Frustrating spins 7/2 on a fan of 3 triangles

All 5 sites have spin s = 7/2. H = Σ J Sᵢ·Sⱼ over 7 bonds:
J = 1 on 1–2, 1–5, 3–4, 4–5
J = x on 2–3, 2–5, 3–5
As x rises from 0, bound the first point x* at which the ground state's total spin changes.

Bounds are rounded outwards (lower ones down, upper ones up), and the intercepts and slopes of the states' lines are rounded up. Percentages come from the printed bounds.

Write H = A + xB. For x ≤ 0, Lieb–Mattis applies to the sublattices {1,4} and {2,3,5}, of spins 2×7/2 = 7 and 3×7/2 = 21/2, so S = 7/2. Let E be the lowest energy with S = 7/2, and F that of the other 17 sectors. Certified diagonalization (0.1 s) gives, at x = 0:
S | multiplets | energy ≥ | slope ⟨B⟩ ≤
1/2 | 80 | −48.646 | 3.782
3/2 | 154 | −50.948 | 12.707
5/2 | 216 | −53.147 | 23.042
7/2 | 260 | −55.253 | 34.798
9/2 | 280 | −52.338 | 34.770
11/2 | 280 | −48.787 | 34.662
13/2 | 264 | −44.595 | 34.480
The 11 sectors left out have energy ≥ −39.756.

Split B into solvable pieces, with S(…) summing spins:
  0.5 S(2,3,5)² ≥ 0.5×(1/2)×(3/2) = 0.375
Subtract the squares' s(s+1) terms, 1.5×15.75 = 23.625. So B ≥ 0.375 − 23.625 = −23.25. By Weyl, F ≥ −53.147 − 23.25x while E's state at x = 0 gives E ≤ −55.252 + 34.798x, so x* ≥ 2.105/58.048 ≥ 0.0362.

E and F are concave, so they lie above their chords and below their states' lines ⟨A⟩ + x⟨B⟩. The spin holds while one of E's lines is under F's chords, and has changed once one of F's lines is under E's chords. A coarse scan first finds the spin changed at x = 0.5, so start there.
x = 0.5: E ≥ −44.211 with line −36.034 − 16.35x, and F ≥ −48.707 (S = 1/2) with line −44.477 − 8.459x.
  −55.252 + 34.798x minus F's chord is −2.105 at 0 and 10.854 at 0.5, so x* ≥ 0.5×2.105/12.959 ≥ 0.081.
  −44.477 − 8.459x minus E's chord is 10.776 at 0 and −4.4955 at 0.5, so x* ≤ 0.5×10.776/15.2715 ≤ 0.36.
x = 0.2: E ≥ −48.444 with line −55.033 + 32.947x, and F ≥ −48.746 (S = 5/2) with line −52.867 + 20.612x.
  −55.033 + 32.947x minus F's chord is −1.886 at 0 and 0.3024 at 0.2, so x* ≥ 0.2×1.886/2.1884 ≥ 0.1723.
  −52.867 + 20.612x minus E's chord is 2.386 at 0 and −0.3006 at 0.2, so x* ≤ 0.2×2.386/2.6866 ≤ 0.1777.
x = 0.175: E ≥ −49.2724 with line −55.1024 + 33.3147x, and F ≥ −49.2662 (S = 5/2) with line −52.9506 + 21.0543x.
  [0, 0.175] is safe: at worst, at 0.175, −49.272 < −49.267.
  −55.1024 + 33.3147x minus F's chord is −0.0061275 at 0.175 and 0.30654 at 0.2, so x* ≥ 0.175 + 0.025×0.0061275/0.3126675 ≥ 0.1754.
  −52.9506 + 21.0543x minus E's chord is 0.0063025 at 0.175 and −0.29574 at 0.2, so x* ≤ 0.175 + 0.025×0.0063025/0.3020425 ≤ 0.1756.

So 0.1754 ≤ x* ≤ 0.1756. The width is 0.11% of the lower end, and Weyl's bound reached 21% of that end. To first order in x, S = 5/2 would cross at (−53.147 + 55.253)/(34.798 − 23.042) ≈ 0.179. Classical spins start to cant near 0.167. Further diagonalization finds a ground state with S = 5/2 at x = 0.176; S = 1/2 at x = 0.5; S = 3/2 at x = 1; S = 5/2 at x = 1.5, 2, 3, 5 and 10.